The Ising ferromagnet in a field on the simple cubic lattice, from its Lee–Yang zeros

The infinite simple cubic lattice has a site at each integer (r₁,r₂,r₃). Bonds join sites that differ by (1,0,0), (0,1,0) or (0,0,1). Relative to all spins up, each bond of unlike spins has weight u = e^(−2βJ) = 3/5, and each down spin z = e^(−2βh) = 1/4. Bound p = lim (ln Z)/N per site.

Bounds, including that on the zeros' angle, are rounded outwards (lower ones down, upper ones up). Gaps come from the printed numbers.

By Lee and Yang all zeros lie at z = e^(iθ), so p is the mean of g(x) = ½ ln(9/16 + (1/4)x) over x = 2 − 2cos θ in [0, 4], and g's derivatives alternate in sign. The cluster expansion p = Σ bₖzᵏ gives cₖ = ⟨cos kθ⟩ = −k bₖ, and then ⟨x⟩ = 2 − 2c₁, ⟨x²⟩ = 6 − 8c₁ + 2c₂, and so on.

A cell has one site of coordination 6, three bonds, no triangles and three four-rings. Expanding the density of down spins on Weitz's tree of self-avoiding walks gives:
b₁ = u⁶, so c₁ ≈ −0.04666
b₂ = 3u¹⁰ − (7/2)u¹², so c₂ ≈ −0.02104
b₃ = 15u¹⁴ − 36u¹⁶ + (64/3)u¹⁸, so c₃ ≈ −0.01130
b₄ = 3u¹⁶ + 83u¹⁸ − (657/2)u²⁰ + 405u²² − (651/4)u²⁴, so c₄ ≈ −0.007299
b₅ = 48u²⁰ + 426u²² − 2804u²⁴ + 5532u²⁶ − 4608u²⁸ + (7031/5)u³⁰, so c₅ ≈ −0.004967
b₆ = 18u²² + 496u²⁴ + 1575u²⁶ − (44289/2)u²⁸ + 64574u³⁰ − 84738u³² + 53370u³⁴ − (39452/3)u³⁶, so c₆ ≈ −0.003601
The next cₖ are about −0.00270, −0.00208.

For k = 0, 1, …, the moments mₖ = ⟨xᵏ⟩ begin 1, 32708/15625, then about 6.33116, 21.1698, 74.2132, 267.426. The means of (4 − x)xᵏ begin 29792/15625, then about 2.04208, 4.15489, 10.4658, 29.4270. These means, and the rules and series below, use the unrounded cₖ.

A Gauss, Radau or Lobatto rule replaces the spectrum by a few weighted nodes with the same moments up to order K, fixing none, one or both ends of x's range as nodes. The others are the roots of a polynomial that is orthogonal under the weight which vanishes at those ends. The rule integrates a Hermite interpolant of g, whose remainder has one sign, so rules with a node at 0 give lower bounds and the others upper bounds.
K = 1: Lobatto gives 0.4767 g(0) + 0.5233 g(4) ≈ −0.1371 + 0.1168, so p ≥ −0.021.
   Gauss gives g(2.093), so p ≤ 0.042.
K = 2: Radau gives 0.3079 g(0) + 0.6921 g(3.024) ≈ −0.089 + 0.096, so p ≥ 0.007.
   Radau gives 0.65097 g(1.0710) + 0.3490 g(4) ≈ −0.0605 + 0.0779, so p ≤ 0.018.
K = 3: Lobatto gives 0.22576 g(0) + 0.51067 g(2.0346) + 0.26357 g(4) ≈ −0.06495 + 0.01755 + 0.05881, so p ≥ 0.0114.
   Gauss, from the roots of x² − 4.0615x + 2.1708, gives 0.4776 g(0.6332) + 0.52239 g(3.4283) ≈ −0.07818 + 0.09151, so p ≤ 0.0134.
K = 4: Radau, from the roots of x² − 5.0392x + 5.1278, gives 0.17754 g(0) + 0.40170 g(1.4148) + 0.42076 g(3.6244) ≈ −0.05108 − 0.01758 + 0.08085, so p ≥ 0.01219.
   Radau, from the roots of x² − 3.0572x + 1.0952, gives 0.3751 g(0.4144) + 0.41395 g(2.6428) + 0.21097 g(4) ≈ −0.07620 + 0.04170 + 0.04708, so p ≤ 0.01258.

Gaps are relative to the last row's midpoint, p ≈ 0.0124.
K | p ≥ | p ≤ | gap/p
5 | 0.012348 | 0.012429 | 0.65%
6 | 0.012380 | 0.012398 | 0.15%
7 | 0.0123868 | 0.0123906 | 0.031%
8 | 0.01238826 | 0.01238909 | 0.0067%
These rules and 8 exact moments took 2 s. Up to K = 1 the lower rules don't beat the trivial p ≥ 0. The cluster expansion begins with about 0.011664 + 0.00065757 + 5.8832×10⁻⁵ + 7.1283×10⁻⁶ ≈ 0.01239. Over a range of z, until the bounds grow wide, K = 8 gives:
z | p ≥ | p ≤
1/10 | 0.004774 | 0.004775
1/4 | 0.012388 | 0.012390
1/2 | 0.02638 | 0.02680

The magnetization is M = ⟨(15/16)/(9/16 + (1/4)x)⟩. That function's derivatives have the opposite signs, so the K = 8 rules swap sides and give 0.973612 ≤ M ≤ 0.973628. The lowest node of the upper rule for p, x = 0.131, proves that zeros come within 0.364 radians of z = 1.